A local average in the hard-core lattice gas on the medial bow-tie lattice

The infinite medial bow-tie lattice has sites A to E in each cell (x,y). The bonds are A–B, A–C, A–D(0,−1), A–E(0,−1), B–C, B–C(−1,0), B–D, C–E, D–E, D–E(−1,0) and their translates, where a bare letter means cell 0. Each site holds n = 0 or 1 particles. The Boltzmann weight has a factor (1 − nᵢnⱼ) for each bond and (1/3)^nᵢ for each site. Bound ⟨nᵢ⟩ on site D, averaged over the lattice's symmetries, in any periodic Gibbs state.

Bounds are rounded outwards (lower ones down, upper ones up), and the gaps between them come from the printed numbers.

Averaging over lattice symmetries keeps a state Gibbs. In a Gibbs state any finite set of free sites has Boltzmann probabilities given its boundary (the Dobrushin–Lanford–Ruelle equations), but the boundary's distribution is unknown. So any quantity's average lies between its least and greatest conditional mean, and terms that average to zero by symmetry may be added to it first. The tables give these conditional means, with one boundary state for each distinct row of means, and in each ⟨X⟩ is the wanted average. Boundary states that break an exclusion, or leave the free sites no allowed state, cannot occur and are left out.

Let site 0 = B be free, with the boundary 1 = A, 2 = C, 3 = C(−1,0), 4 = D. Take X = n₀ and Y = n₂. By symmetry ⟨X⟩ = ⟨Y⟩.
boundary | odds 0:1 | X | Y | X − (X − Y) | X − (1/5)(X − Y)
0000 | 3:1 | 1/4 | 0 | 0 | 1/5
0001 | 1:0 | 0 | 0 | 0 | 0
0100 | 1:0 | 0 | 1 | 1.000 | 1/5
X − (X − Y) is least at 0000 and 0001, so ⟨X⟩ ≥ 0. X − (1/5)(X − Y) is greatest at 0000 and 0100, so ⟨X⟩ ≤ 1/5.

Let sites 0 = A and 1 = B be free, with the boundary 2 = C, 3 = D(0,−1), 4 = E(0,−1), 5 = C(−1,0), 6 = D. Take X = n₁, Y = (n₂ + n₃ + n₄ + n₅ + n₆)/5, V = n₂ and W = n₃. By symmetry ⟨X⟩ = ⟨Y⟩, ⟨X⟩ = ⟨V⟩ and ⟨X⟩ = ⟨W⟩.
boundary | odds 00:01:10 | X | Y | V | W | X − (5/9)(X − Y) + (1/9)(X − W) | X − (1/5)(X − V)
00000 | 3:1:1 | 1/5 | 0 | 0 | 0 | 1/9 | 0.160
00001 | 3:0:1 | 0 | 1/5 | 0 | 0 | 1/9 | 0
00011 | 3:0:1 | 0 | 2/5 | 0 | 0 | 0.222 | 0
00100 | 3:1:0 | 1/4 | 1/5 | 0 | 0 | 0.250 | 1/5
00111 | 1:0:0 | 0 | 3/5 | 0 | 0 | 0.333 | 0
01000 | 3:1:0 | 1/4 | 1/5 | 0 | 1 | 0.139 | 1/5
01001 | 1:0:0 | 0 | 2/5 | 0 | 1 | 1/9 | 0
01011 | 1:0:0 | 0 | 3/5 | 0 | 1 | 0.222 | 0
10000 | 1:0:0 | 0 | 1/5 | 1 | 0 | 1/9 | 1/5
10001 | 1:0:0 | 0 | 2/5 | 1 | 0 | 0.222 | 1/5
10011 | 1:0:0 | 0 | 3/5 | 1 | 0 | 0.333 | 1/5
10111 | 1:0:0 | 0 | 4/5 | 1 | 0 | 0.444 | 1/5
11000 | 1:0:0 | 0 | 2/5 | 1 | 1 | 1/9 | 1/5
11001 | 1:0:0 | 0 | 3/5 | 1 | 1 | 0.222 | 1/5
11011 | 1:0:0 | 0 | 4/5 | 1 | 1 | 0.333 | 1/5
X − (5/9)(X − Y) + (1/9)(X − W) is least at 00000, 00001 and three other rows, so ⟨X⟩ ≥ 1/9. X − (1/5)(X − V) is greatest at 00100, 01000 and seven other rows, so ⟨X⟩ ≤ 1/5.

Let sites 0 = B and 1 = C be free, with the boundary 2 = A, 3 = C(−1,0), 4 = D, 5 = B(1,0), 6 = E. Take X = (n₀ + n₁)/2 and Y = (n₃ + n₅)/2. By symmetry ⟨X⟩ = ⟨Y⟩.
boundary | odds 00:01:10 | X | Y | X − (X − Y) | X − (1/8)(X − Y)
00000 | 3:1:1 | 1/5 | 0 | 0 | 7/40
00001 | 3:0:1 | 1/8 | 0 | 0 | 0.109
00010 | 3:0:1 | 1/8 | 1/2 | 0.500 | 0.172
00110 | 1:0:0 | 0 | 1/2 | 0.500 | 0.063
01010 | 1:0:0 | 0 | 1 | 1.000 | 0.125
10000 | 1:0:0 | 0 | 0 | 0 | 0
X − (X − Y) is least at 00000, 00001 and 10000, so ⟨X⟩ ≥ 0. X − (1/8)(X − Y) is greatest at 00000, so ⟨X⟩ ≤ 7/40.

Let sites 0 = A, 1 = B and 2 = C be free, with the boundary 3 = D(0,−1), 4 = E(0,−1), 5 = C(−1,0), 6 = D, 7 = B(1,0), 8 = E. Take X = (n₁ + n₂)/2, Y = (n₃ + n₄ + n₅ + n₆ + n₇ + n₈)/6 and V = (n₃ + n₄)/2. By symmetry ⟨X⟩ = ⟨Y⟩ and ⟨X⟩ = ⟨V⟩.
boundary | odds 000:001:010:100 | X | Y | V | X − (9/20)(X − Y) + (1/5)(X − V) | X − (3/16)(X − Y) + (1/8)(X − V)
000000 | 3:1:1:1 | 1/6 | 0 | 0 | 1/8 | 5/32
000001 | 3:0:1:1 | 1/10 | 1/6 | 0 | 0.150 | 0.125
000011 | 3:0:1:1 | 1/10 | 1/3 | 0 | 0.225 | 5/32
000110 | 3:0:0:1 | 0 | 1/3 | 0 | 0.150 | 0.063
001011 | 3:0:0:1 | 0 | 1/2 | 0 | 0.225 | 0.094
010000 | 3:1:1:0 | 1/5 | 1/6 | 1/2 | 1/8 | 5/32
010001 | 3:0:1:0 | 1/8 | 1/3 | 1/2 | 0.144 | 0.117
010011 | 3:0:1:0 | 1/8 | 1/2 | 1/2 | 0.219 | 0.148
010110 | 1:0:0:0 | 0 | 1/2 | 1/2 | 1/8 | 0.031
011011 | 1:0:0:0 | 0 | 2/3 | 1/2 | 0.200 | 0.063
X − (9/20)(X − Y) + (1/5)(X − V) is least at 000000, 010000 and 010110, so ⟨X⟩ ≥ 1/8. X − (3/16)(X − Y) + (1/8)(X − V) is greatest at 000000, 000011 and 010000, so ⟨X⟩ ≤ 5/32.

Using every such identity gives a linear program for the boundary states' probabilities. Each row below adds one set of free sites, which replaces any that it contains. Gaps are relative to |⟨nᵢ⟩|, which is 0.139 at the last row's midpoint.
region added | unknowns | ⟨nᵢ⟩ ≥ | ⟨nᵢ⟩ ≤ | gap | time
each single site | 16 | 0.115 | 0.188 | 53% | 0.01 s
B, C | 18 | 0.115 | 0.165 | 36% | <0.01 s
A, B | 38 | 0.124 | 0.157 | 24% | 0.02 s
C(−1,0), B | 53 | 0.124 | 0.143 | 14% | 0.03 s
B, C, D | 75 | 0.130 | 0.143 | 9.4% | 0.04 s
A, B, C | 70 | 0.1319 | 0.1416 | 7.0% | 0.03 s
B, C, D, E | 48 | 0.1319 | 0.1416 | 7.0% | 0.02 s
B, C, D, E, B(1,0) | 91 | 0.1369 | 0.1408 | 2.8% | 0.03 s
C(−1,0), B, C, D, E, B(1,0) | 103 | 0.1369 | 0.1404 | 2.5% | 0.03 s
B, C, D, E, B(1,0), C(1,0), D(1,0) | 247 | 0.1373 | 0.1404 | 2.2% | 0.2 s

In row 10, the range is [0.0000, 0.2501] from one region and its own symmetries alone, [0.1330, 0.1432] with identities between single sites and [0.1373, 0.1404] with those between pairs. With the weight (1/3)^(nᵢ) changed to w^(nᵢ), row 10 gives [0.0791, 0.0798] at w = 1/8, [0.1054, 0.1069] at w = 1/5, [0.1640, 0.1690] at w = 1/2 and [0.1832, 0.1898] at w = 2/3.